Partition function of an Ising antiferromagnet on a 4×4 patch of the triangular lattice

Spins σ = ±1 on sites a to p have H = −ΣJσσ′ over 33 bonds.
J = −1: ab, af, bc, bf, bg, cd, cg, ef, ei, ej, fg, fj, fk, gh, gl, hl, im, in, jo, kl, lp, mn, no
J = −2: ae, ch, dh, gk, ij, jk, jn, ko, kp, op
Bound ln Z at kT = 2.

Bounds are rounded outwards (lower ones down, upper ones up), and the gaps between them come from the printed numbers.

As a trial state, keep only the tree ab, ae, bc, bf, ch, dh, gk, hl, ij, im, jk, jn, lp, no, op. Correlations multiply along it, with t₁ = tanh(1/2) = 0.4621 and t₂ = tanh(1) = 0.7616, so the other bonds' J⟨σσ⟩ are: af via b, −t₁²; bg via chlponjk, t₁⁴t₂⁵; cd via h, −t₂²; cg via hlponjk, −t₁³t₂⁵; ef via ab, t₁²t₂; ei via abchlponj, −t₁⁵t₂⁵; ej via abchlpon, t₁⁵t₂⁴; fg via bchlponjk, −t₁⁵t₂⁵; fj via bchlpon, −t₁⁵t₂³; fk via bchlponj, t₁⁵t₂⁴; gh via kjnopl, t₁³t₂⁴; gl via kjnop, −t₁²t₂⁴; in via j, −t₂²; jo via n, −t₁t₂; kl via jnop, t₁²t₂³; ko via jn, 2t₁t₂²; kp via jno, −2t₁t₂³; mn via ij, t₁t₂². Gibbs–Bogoliubov adds (−t₁² − t₁t₂ − 2t₂² + t₁²t₂ + 3t₁t₂² − 2t₁t₂³ + t₁²t₂³ − t₁²t₂⁴ + t₁³t₂⁴ − t₁⁵t₂³ − t₁³t₂⁵ + 2t₁⁵t₂⁴ + t₁⁴t₂⁵ − 2t₁⁵t₂⁵)/T to 16 ln 2 + 7 ln cosh(1/2) + 8 ln cosh(1), so ln Z ≥ 14.835. Retuning the tree's correlations gives 14.966, with ch moving most, to −0.60.

If a random tree contains each bond with probability ρ, then H is the mean of tree models with couplings J/ρ, and convexity bounds ln Z from above. With the three trees
ae, af, bc, cd, dh, fg, fk, hl, ij, jn, jo, kl, kp, mn, op
ab, bg, cg, ch, dh, ef, ei, gk, ij, im, jk, ko, lp, no, op
ae, bf, ch, dh, ej, fj, gh, gk, gl, in, jk, jn, ko, kp, mn
equally likely, ln Z ≤ 16 ln 2 + (40/3) ln cosh(3/2) + ln cosh(1) + (2/3) ln cosh(3/4) ≤ 23.103. Weighting all spanning trees by Π|J| makes ρ = |J| times the effective resistance: it runs from about 0.30 on jo to about 0.73 on dh. The unrounded values give 23.209.

Any n sites can hold Σρ ≤ n − 1, and within that limit the best ρ evens out |J|/ρ. Taking the densest part each time, and then contracting it, gives the bonds among i, j, k, n, o, p, with Σ|J| = 15 for five tree bonds; then ab, ae, af, bc, bf, bg, cd, cg, ch, dh, ef, ei, ej, fg, fj, fk, gh, gk, gl, hl, kl, lp, with Σ|J| = 26 for nine tree bonds; then im, mn, with Σ|J| = 2 for one tree bond. So ln Z ≤ 16 ln 2 + 5 ln cosh(3/2) + 9 ln cosh(13/9) + ln cosh(1) ≤ 23.051, whatever the signs.

Splitting Z by the relative signs of some spins merges them into one, which feels the sum of their fields. Each line bounds one branch's ln Z with its own best ρ, after any constant ΣJσσ′/T among the merged spins.
k = p: field −f − 2g − 2j − 2l − 4o; −1 + 15 ln 2 + ln cosh(2) + 3 ln cosh(3/2) + 9 ln cosh(13/9) + ln cosh(1) ≤ 20.972
k = −p: field −f − 2g − 2j; 1 + 15 ln 2 + 11 ln cosh(29/22) + 3 ln cosh(1) ≤ 20.335
k = p = j: field −e − 2f − 2g − 2i − 2l − 2n − 5o; −2 + 14 ln 2 + ln cosh(5/2) + 2 ln cosh(3/2) + 9 ln cosh(13/9) + ln cosh(1) ≤ 18.912
k = p = −j: field e − 2g + 2i − 2l + 2n − 3o; 14 ln 2 + 3 ln cosh(3/2) + 9 ln cosh(4/3) + ln cosh(1) ≤ 19.071
k = −p = j: field −e − 2f − 2g − 2i − 2n − o; 14 ln 2 + 7 ln cosh(19/14) + 3 ln cosh(4/3) + 3 ln cosh(1) ≤ 18.225
k = −p = −j: field e − 2g + 2i + 2n + o; 2 + 14 ln 2 + 10 ln cosh(5/4) + 3 ln cosh(1) ≤ 19.363
The table sums Z over these branches and those of further splits, giving each its own retuned tree for the lower bound. The spins are picked greedily for the upper bound, in an untimed search. Gaps are relative to ln Z − 16 ln 2, which by enumeration is 4.672.
spins merged | ln Z ≥ | ln Z ≤ | gap | time
kp | 15.171 | 21.397 | 133% | 0.2 s
kpj | 15.228 | 20.358 | 110% | 0.3 s
kpji | 15.363 | 19.127 | 81% | 0.5 s
kpjin | 15.429 | 18.633 | 69% | 0.8 s
kpjing | 15.473 | 18.208 | 59% | 2 s
kpjingc | 15.626 | 17.469 | 39% | 2 s
kpjingch | 15.681 | 16.650 | 21% | 4 s

Of 18 rings of 3 bonds, all are frustrated; of 21 rings of 4 bonds, none is frustrated. Enumeration gives the levels −21 (×10), −19 (×78), −17 (×332), −15 (×824), … and ln Z = 15.762. Bethe's choice ρ = 1 gives 18.191, which the bounds already show to be too high. At other temperatures, without branching, ln Z is bounded as follows.
T | tree ≥ | exact | reweighted ≤
8 | 11.38 | 11.51 | 12.04
4 | 12.19 | 12.56 | 14.67
1 | 23.45 | 24.38 | 43.76
1/2 | 43.57 | 44.45 | 86.70